Temple's bound with a proved gap for the anion of 1H-azepine in the Hubbard model

The neutral parent is C₆H₇N, with the SMILES C1=CC=CNC=C1. Its seven heavy atoms, numbered in that order, have one π orbital each, and the seven bonds are 1–2–…–7 and 1–7. The Hamiltonian is H = −t Σ hᵢⱼ + Σ εᵢnᵢ + U Σ nᵢ↑nᵢ↓, where hᵢⱼ = Σσ (c†ᵢσ cⱼσ + h.c.) hops along a bond. Here t = 1 and U = 0.5, so energies are in units of t. The site energy εᵢ is −1.75 on nitrogen 5, and 0 elsewhere.

With nine π electrons and total spin 1/2, this finite lattice model has 490 multiplets, with energies E₀ ≤ E₁ ≤ …. We bound E₀ from both sides, using only products of the Hamiltonian with vectors.

Bounds are rounded outwards: lower ones (including Temple's ρ) down, and upper ones (the mean energies) up. Differences and percentages come from the printed numbers.

Temple's inequality says that a state with mean energy m and variance σ² gives E₀ ≥ m − σ²/(ρ − m), provided that m < ρ ≤ E₁. It follows from ⟨(H − E₀)(H − ρ)⟩ ≥ 0. A Ritz value for E₁ is an upper bound, so it can't serve as ρ. But the repulsion is positive, so no level Eⱼ falls as U grows, with the site energies held fixed, and at U = 0 all are known. The Hückel levels are −2.6664, −1.6330, −1.2470, 0.0380, 0.4450, 1.5115 and 1.8019. Listing their occupations from the lowest up, the free doublets begin:

level | occupations | energy
E₀ | 22221 | −10.5718
E₁ | 22212 | −10.1648
E₂ | 222201 | −9.5053
E₃ | 2222001 | −9.2149
E₄–E₅ | 222111 | −9.0983
E₆ | 22122 | −8.8798
E₇–E₈ | 2221101 | −8.8079
E₉ | 222021 | −8.6913
E₁₀ | 21222 | −8.4938
E₁₁ | 2220201 | −8.4009
E₁₂ | 222102 | −8.0318

The free E₁ gives ρ = −10.165, but at U = 0.5 the best trial state has m = −9.133835, which is above it. So start from E₁₂ ≥ −8.032 and raise U in steps, with the start and the steps planned from the numerical low spectrum up to the final U. Eⱼ ≥ x means that at most j levels lie below x, so finding i of them in a window under x leaves at most j − i below the window, there and at all larger U. Residuals verify each value to 10⁻⁴ (<0.01 s in all, without the planning).

U | known | eigenvalues found below that | conclusion
0.1 | E₁₂ ≥ −8.032 | −8.1152, −8.2023 | E₁₀ ≥ −8.203
0.15 | E₁₀ ≥ −8.203 | −8.2593, −8.3570, −8.3608, −8.4352 | E₆ ≥ −8.436
0.2 | E₆ ≥ −8.436 | −8.4899, −8.5043, −8.6271 | E₃ ≥ −8.628
0.25 | E₃ ≥ −8.628 | −8.767904 | E₂ ≥ −8.769
0.45 | E₂ ≥ −8.769 | −8.87892 | E₁ ≥ −8.880

So ρ = −8.880 is valid at U = 0.5, whereas such a chain from E₆ or E₁₀ is estimated to end near −9.30 or −9.16. The trial states are Lanczos vectors grown from the free ground doublet, which has Σ⟨nᵢ↑nᵢ↓⟩ = 2×0.366 + 2×0.369 + 2×0.312 + 0.831 = 2.925, and so m ≈ −10.5718 + 0.5×2.925. The tridiagonal matrix begins with −9.11, −3.92, −3.58, −1.85, −0.39 on its diagonal and 0.34, 1.57, 2.12, 3.74 beside it. Lehmann's bound is Temple's for the vector of the same Krylov space that makes it highest. Widths are shares of the 0.0248 that m gains in all.

Lanczos steps | m ≥ E₀ | σ² | ρ − m | Temple | width | Lehmann | width
0 | −9.109 | 0.115 | 0.229 | −9.62 | 2060% | −9.62 | 2060%
1 | −9.1313 | 0.0104 | 0.2513 | −9.173 | 168% | −9.170 | 156%
2 | −9.13339 | 0.00181 | 0.25339 | −9.1406 | 29% | −9.1394 | 24%
3 | −9.13368 | 0.000617 | 0.25368 | −9.1362 | 10% | −9.1354 | 6.9%
4 | −9.133774 | 0.000225 | 0.253774 | −9.13467 | 3.6% | −9.13435 | 2.3%
6 | −9.133830 | 0.000029 | 0.253830 | −9.13395 | 0.48% | −9.133904 | 0.30%
8 | −9.133835 | 0.0000011 | 0.253835 | −9.133840 | 0.020% | −9.133839 | 0.016%

Taking E₀ ≈ −9.133835, after one step the upper bound is off by 0.0025 and Temple's by 0.039. The inequality allows the admixed states to sit at ρ, 0.254 above E₀, while their typical excitation energy σ²/(m − E₀) is 0.0104/0.0025 ≈ 4.2. The numerical E₁ ≈ −8.739 in place of ρ would narrow Temple's last bracket by a factor of 1.56. Temple's last bound is −9.133840, and Lehmann's best gives −9.133839 ≤ E₀ ≤ −9.133835. This doublet is nondegenerate, with the next at least 0.253835 higher.